Barta's bound for the Heisenberg model on a 10-site fragment of the square lattice

For 10 spins 1/2, H = Σ Sᵢ·Sⱼ over 12 bonds: 1–3, 2–3, 2–6, 3–4, 3–7, 4–5, 4–8, 5–9, 6–7, 7–8, 8–9, 8–10. Bound the lowest energy E with total Sᶻ = 1, and the step from E to the lowest energy with Sᶻ = 2.

Bounds are rounded outwards (lower ones down, upper ones up) unless marked “about”. Errors and the step's range come from the printed bounds.

Rotating the sublattice {3,5,6,8} by π about z (Marshall) makes every exchange element −1/2, so E ≥ min Hψ/ψ for any ψ > 0 on the 210 configurations with 4 spins down. By Lieb–Mattis the ground state has spin (6 − 4)/2 = 1, so E is its energy. If a counts antiparallel bonds, ψ = 1 has Hψ/ψ = 3 − a. As a is at most 12 and averages 12×2×4×6/(10×9) = 32/5, −9 ≤ E ≤ −3.400.

Take ψ = tᵃ with t = 1.31. Exchanging an antiparallel bond's spins adds −½t^(the change in a) to the diagonal energy. The worst configuration at each a:
a | configurations | down spins of the worst | Hψ/ψ
12 | 1 | {3,5,6,8} | −3 − ½(2t⁻² + 4t⁻³ + 2t⁻⁴ + 4t⁻⁵) ≥ −5.331
10 | 3 | {2,3,5,8} | −2 − ½(t² + 2t⁻¹ + t⁻² + 4t⁻³ + t⁻⁴ + t⁻⁵) ≥ −5.102
9 | 16 | {3,4,6,8} | −1.5 − ½(t³ + 1 + 2t⁻¹ + 2t⁻² + 3t⁻³) ≥ −5.138
8 | 26 | {1,4,6,8} | −1 − ½(3t + 2 + 3t⁻¹) ≥ −5.111
7 | 48 | {2,3,4,8} | −0.5 − ½(t³ + t² + 2t + 1 + 2t⁻¹) ≥ −5.056
6 | 59 | {3,4,7,8} | −½(2t³ + 2t² + 2t) ≥ −5.275
5 | 36 | {2,3,4,5} | 0.5 − ½(t⁵ + t³ + 2t² + t) ≥ −4.925
4 | 17 | {2,5,6,9} | 1 − ½(2t⁴ + 2t³) ≥ −4.194
3 | 4 | {2,3,6,7} | 1.5 − ½(t⁵ + t³ + t) ≥ −2.209
So E ≥ −5.331. Raising t worsens the row a = 6, and lowering it a = 12. Numerically, those values of a hold 5.2% and 30% of the true state's weight.

For comparison, H is the sum of the stars of 2 and 4 bonds around {3,5,6,8}, with the minima −(2 + 2)/4 and −(4 + 2)/4, so E ≥ −2×1 − 2×1.5 = −5.

The eigenvector certifies −4.71691 ≤ E ≤ −4.71690. Barta's and Rayleigh's bounds, each optimized, with parameters counted after symmetry and errors relative to that upper end:
  tᵃ (1 parameter): −5.308 (13%) and −4.375 (7.2%)
  a factor per bond and site (10 parameters): −4.919 (4.3%) and −4.616 (2.1%)
  + pairs at distance 2 (19 parameters): −4.847 (2.8%) and −4.691 (0.55%)
  + all pairs (24 parameters): −4.822 (2.2%) and −4.705 (0.25%)
Rayleigh's best t is about 1.483, and at its unrounded value Barta's bound is about −7.7.

With 3 spins down, such functions give [−3.806, −3.6832]. So by them alone the step lies between −3.806 + 4.705 = 0.899 and −3.6832 + 4.822 = 1.1388. That sector's eigenvector certifies [−3.69171, −3.69170], and the two eigenvectors narrow the difference to [1.02519, 1.02521].